A conformal image of the disc, of degree 11 and with twofold symmetry

The region is the image of |z| < 1 under f = z + z³/3 + z⁵/5 + z⁷/14 + z⁹/18 + z¹¹/22. Bound the lowest eigenvalue λ of the continuum −∇² with a hard wall.

Bounds are rounded outwards (lower ones down, upper ones up). Gaps and percentages come from the printed bounds.

Here f′ = 1 + z² + z⁴ + z⁶/2 + z⁸/2 + z¹⁰/2. As (1 − z²)f′ = 1 − z⁶/2 − z¹²/2 has a positive real part, f is close-to-convex and so one-to-one (Kaplan). Pulled back to the disc, with z = r exp(iθ), the problem is −∇²ψ = λ|f′|²ψ. The area is π(1 + 1/3 + 1/5 + 1/28 + 1/36 + 1/44) ≤ 1.61956π, so with j = 2.4048255…, Faber–Krahn gives λ ≥ j²/1.61956 ≥ 3.570. The trial state 1 − r² gives λ ≤ 1/(1/6 + 1/60 + 1/210 + 1/2016 + 1/3960 + 1/6864) ≤ 5.292. The torsion function solves −∇²w₁ = |f′|² term by term:

source | term of w₁ | ∫source×w₁/π
1 | (1 − r²)/4 | 0.156451
r⁴ | (1 − r⁶)/36 | 0.028172
r⁸ | (1 − r¹⁰)/100 | 0.011736
r¹²/4 | (1 − r¹⁴)/784 | 0.001612
r¹⁶/4 | (1 − r¹⁸)/1296 | 0.001021
r²⁰/4 | (1 − r²²)/1936 | 0.000705
2r² × cos 2θ | (r² − r⁴)/6 × cos 2θ | 0.021711
2r⁶ × cos 2θ | (r² − r⁸)/30 × cos 2θ | 0.009164
r¹⁰ × cos 2θ | (r² − r¹²)/140 × cos 2θ | 0.002537
r¹⁴/2 × cos 2θ | (r² − r¹⁶)/504 × cos 2θ | 0.000807
r¹⁸/2 × cos 2θ | (r² − r²⁰)/792 × cos 2θ | 0.000559
2r⁴ × cos 4θ | (r⁴ − r⁶)/10 × cos 4θ | 0.004971
r⁸ × cos 4θ | (r⁴ − r¹⁰)/84 × cos 4θ | 0.001371
r¹² × cos 4θ | (r⁴ − r¹⁴)/180 × cos 4θ | 0.000871
r¹⁶/2 × cos 4θ | (r⁴ − r¹⁸)/616 × cos 4θ | 0.000301
r⁶ × cos 6θ | (r⁶ − r⁸)/28 × cos 6θ | 0.000653
r¹⁰ × cos 6θ | (r⁶ − r¹²)/108 × cos 6θ | 0.000417
r¹⁴ × cos 6θ | (r⁶ − r¹⁶)/220 × cos 6θ | 0.000290
r⁸ × cos 8θ | (r⁸ − r¹⁰)/36 × cos 8θ | 0.000260
r¹² × cos 8θ | (r⁸ − r¹⁴)/132 × cos 8θ | 0.000179
r¹⁰ × cos 10θ | (r¹⁰ − r¹²)/44 × cos 10θ | 0.000086

The last column adds up to m₁ ≤ 0.24388. The disc with the same torsional rigidity πm₁ has a lower level (Kohler-Jobin), so λ ≥ j²/√(8m₁) ≥ 4.1403. Iterate −∇²wₙ₊₁ = |f′|²wₙ exactly, with mₙ = ∫|f′|²wₙ/π and m₀ = area/π. Then wₙ has the energy m₂ₙ₋₁/m₂ₙ, an upper bound, and the variance m₂ₙ₋₂/m₂ₙ − (m₂ₙ₋₁/m₂ₙ)². From below, Payne–Rayner's (∫ψ)² ≥ (4π/λ)∫ψ² gives λ²ⁿ⁺¹ ≥ 4/m₂ₙ, and Temple can use λ₂ ≥ 7.14, twice Faber–Krahn's bound (Krahn–Szegő).

n | m₂ₙ₋₁ | m₂ₙ | variance | Payne–Rayner | Temple | upper | Temple's gap/upper | time so far
1 | 0.243872 | 0.0485372 | 8.12 | 4.3517 | 1.185 | 5.025 | 76% | 7 ms
2 | 0.00999192 | 0.00207332 | 0.185 | 4.5402 | 4.739 | 4.8193 | 1.7% | 50 ms
3 | 0.000431289 | 8.97973×10⁻⁵ | 0.021 | 4.6143 | 4.7940 | 4.8030 | 0.19% | 0.2 s

The best mixtures of the first two, three and four iterates put λ in [4.759, 4.808], [4.7988, 4.8003] and [4.800221, 4.800227]. Against the last upper bound, Faber–Krahn is 26% too low, and Kohler-Jobin 14%.